Choosing moments to bound the energy of a C₁₄H₁₂ dication with two hexagons in the Hubbard model

The neutral parent is C₁₄H₁₂, with the SMILES [CH2]C(=C)c1cc([CH2])cc2ccccc12. Its 14 carbons, numbered in that order, have one π orbital each, and the 15 bonds are 1–2–3, 4–5–6–7, 8–9–…–14, 2–4, 4–14, 6–8 and 9–14. The Hamiltonian is H = −t Σ hᵢⱼ + U Σ nᵢ↑nᵢ↓, where hᵢⱼ = Σσ (c†ᵢσ cⱼσ + h.c.) hops along a bond. Here t = 1 and U = 8, so energies are in units of t.

E₀ is the lowest energy of this finite lattice model with 12 π electrons. Which of 10 families of constraints raise a lower bound on it most cheaply?

Bounds are rounded outwards (lower ones down, upper ones up). Unless stated otherwise, gaps and percentages come from the printed numbers.

The Hückel levels are ±2.413, ±1.839, ±1.697, ±1.142, ±1.114, ±0.608 and 0 (twice), so 12 free electrons close a shell below a gap of 0.608, at a total of −17.63. With the interaction, the best determinant found, with Sᶻ = 2, gives E₀ ≤ −5.725, and a matrix-product state of bond dimension 200 gives E₀ ≤ −7.851. Their difference, 2.126, serves as the correlation energy.

A ground state makes the matrix ⟨A†B⟩ positive semidefinite for A, B in any list of operators, and has ⟨A†(Σnᵢ − 12)⟩ = 0, so the least ⟨H⟩ under these conditions is a lower bound. The first list has 1, cᵢσ, nᵢ, nᵢ↑nᵢ↓, cᵢ↑cᵢ↓, the spins Sᵢ and their adjoints. Averaging over spin rotations and the symmetry (1↔3) leaves 578 unknown moments, and the bound is −17.628, which up to rounding is no better than dropping the interaction. No state has the optimal moments found. They make atom 2 empty, single and double with probabilities p₀ = 0.000, p₁ = 1.000 and p₂ = 0.000, for which Cauchy–Schwarz limits √(⟨h₁₂⟩² + ⟨h₂₃⟩² + ⟨h₂₄⟩²) to √(8p₁)(√p₀ + √p₂) = 0.00, yet they have √(1.316² + 1.316² + 0.720²) = 2.00.

At atom 2 the equations of motion are
  [c₂↑, H] = −c₁↑ − c₃↑ − c₄↑ + 8n₂↓c₂↑,
  [n₂↓c₂↑, H] = 8n₂↓c₂↑ − (n₂↓c₁↑ − S⁻₂c₁↓ + c†₁↓c₂↑c₂↓) − (n₂↓c₃↑ − S⁻₂c₃↓ + c†₃↓c₂↑c₂↓) − (n₂↓c₄↑ − S⁻₂c₄↓ + c†₄↓c₂↑c₂↓).
They suggest some of these 10 candidates, each taken together with adjoints, spin-rotated images and i ↔ j:
- Hubbard operators: nᵢ↓cᵢ↑ on the 14 atoms
- hops: Σσ c†ᵢσ cⱼσ on the 15 bonds
- spin-flip hops: c†ᵢ↑cⱼ↓ on the 15 bonds
- spin-dressed electrons: Sᶻᵢcⱼ↑ + S⁻ᵢcⱼ↓ on the 15 bonds
- pair-dressed holes: c†ⱼ↓cᵢ↑cᵢ↓ on the 15 bonds
- exchange operators: Sᵢ·Sⱼ on the 15 bonds
- spin twists: Sᵢ×Sⱼ on the 15 bonds
- distant pair dressings: c†ₖ↓cᵢ↑cᵢ↓ on the 21 pairs i, k two bonds apart
- two-site density matrices: ρ ⪰ 0 on the 15 bonds
- three-site density matrices: ρ ⪰ 0 on the 21 connected triples

Each round tries every candidate left. The table gives the share of the remaining gap that it closes, and in brackets the moments that it adds. Of those that close at least 2% and a third of the round's largest share, the best per added moment is kept. A row ends when its family is kept, and too large means over 3500 moments. Nothing tried in round 5 reaches 2%, so we stop there. Figures for sets whose bounds aren't printed use unrounded values.

candidate | round 1 | round 2 | round 3 | round 4 | round 5
Hubbard operators | 74% (236) | 65% (194)
hops | 30% (522) | 25% (494) | 0% (494) | 0% (494) | 0.2% (376)
spin-flip hops | 1% (367) | 27% (339) | 5% (339) | 1% (300) | 0% (260)
spin-dressed electrons | 0% (700) | 35% (658) | 37% (968)
pair-dressed holes | 44% (667) | 20% (639) | 4% (949) | 9% (1544) | too large
exchange operators | 0% (402) | 0% (402) | 0% (402) | 0% (402) | 0% (304)
spin twists | 0% (92) | 23% (92) | 7% (92) | 1% (92) | 0% (72)
distant pair dressings | 2% (1106) | 3% (1106) | 0.4% (1499) | too large | too large
two-site density matrices | 46% (42)
three-site density matrices | 77% (1435) | 57% (1393) | 31% (1334) | 29% (1118)

round | added | moments | largest block | seconds for the kept set | E₀ ≥ | gap/correlation energy
1 | two-site density matrices | 620 | 26 | 0.5 | −13.129 | 248%
2 | Hubbard operators | 814 | 26 | 1.1 | −9.706 | 87%
3 | spin-dressed electrons | 1782 | 54 | 4.2 | −9.023 | 55%
4 | three-site density matrices | 2900 | 54 | 19 | −8.678 | 39%

The spin-dressed electrons work together with the two-site density matrices: they raise the bound by under 0.001 in round 1, but by 1.843 in round 2. Once the Hubbard operators are in, the gain from three-site density matrices falls from 2.995 to 0.578. Leaving one family out of the final set multiplies its gap by 1.00 (two-site density matrices), 1.63 (Hubbard operators), 1.54 (spin-dressed electrons) and 1.42 (three-site density matrices).

Here are some uncertified moments of the optima found, beside the symmetry-averaged trial state's. Some spin correlations are left out.

moment | round 1 | round 2 | round 4 | trial state
⟨n₁⟩ | 0.759 | 0.962 | 0.931 | 0.953
⟨n₂⟩ | 0.812 | 0.876 | 0.858 | 0.866
⟨n₄⟩ | 0.898 | 0.787 | 0.795 | 0.761
⟨n₅⟩ | 0.877 | 0.847 | 0.822 | 0.818
⟨n₆⟩ | 0.881 | 0.820 | 0.809 | 0.834
⟨n₁↑n₁↓⟩ | 0.009 | 0.020 | 0.014 | 0.014
⟨n₂↑n₂↓⟩ | 0.044 | 0.047 | 0.039 | 0.040
⟨n₄↑n₄↓⟩ | 0.032 | 0.032 | 0.033 | 0.031
⟨n₅↑n₅↓⟩ | 0.027 | 0.026 | 0.022 | 0.020
⟨n₆↑n₆↓⟩ | 0.052 | 0.042 | 0.037 | 0.038
⟨h₁₂⟩ | 1.047 | 0.843 | 0.713 | 0.664
⟨h₂₄⟩ | 1.145 | 0.828 | 0.756 | 0.705
⟨h₄₅⟩ | 1.051 | 0.876 | 0.836 | 0.758
⟨h₄,₁₄⟩ | 1.059 | 0.801 | 0.775 | 0.694
⟨h₅₆⟩ | 1.155 | 0.878 | 0.780 | 0.664
⟨S₁·S₂⟩ | – | – | −0.320 | −0.317
⟨S₂·S₄⟩ | – | – | −0.160 | −0.142
⟨S₄·S₅⟩ | – | – | −0.223 | −0.172
⟨S₄·S₁₄⟩ | – | – | −0.178 | −0.135

The mean occupations per one-electron orbital, each rounded on its own, are:

level | round 1 | round 2 | round 4 | trial state
−2.413 | 1.989 | 1.840 | 1.718 | 1.672
−1.839 | 1.974 | 1.731 | 1.645 | 1.598
−1.697 | 1.954 | 1.683 | 1.607 | 1.560
−1.142 | 1.931 | 1.436 | 1.483 | 1.465
−1.114 | 1.935 | 1.387 | 1.448 | 1.447
−0.608 | 1.537 | 1.152 | 1.076 | 0.908
0.000 | 0.221 | 0.847 | 0.767 | 0.768
0.608 | 0.021 | 0.434 | 0.295 | 0.355
1.114 | 0.023 | 0.078 | 0.272 | 0.320
1.142 | 0.031 | 0.113 | 0.245 | 0.327
1.697 | 0.085 | 0.080 | 0.222 | 0.286
1.839 | 0.066 | 0.191 | 0.271 | 0.295
2.413 | 0.011 | 0.181 | 0.184 | 0.230

With the multipliers checked in interval arithmetic, the families kept give −8.678 ≤ E₀ ≤ −7.851. For other values of U, here is the bracket with the first list and Hubbard operators, and the share of it that one more family closes. Families that would need 1800 moments or more in the original model are left out.

U | 1 | 2 | 4 | 16
E₀ ≤ | −15.153 | −13.150 | −10.352 | −6.177
E₀ ≥ | −15.364 | −13.902 | −12.157 | −9.142
hops | 0% | 0% | 0% | 0%
spin-flip hops | 0% | 0% | 0% | 0%
spin-dressed electrons | 54% | 56% | 50% | 54%
pair-dressed holes | 13% | 8% | 4% | 2%
exchange operators | 0% | 0% | 0% | 0%
spin twists | 0% | 0% | 0% | 0%
two-site density matrices | 3% | 5% | 11% | 50%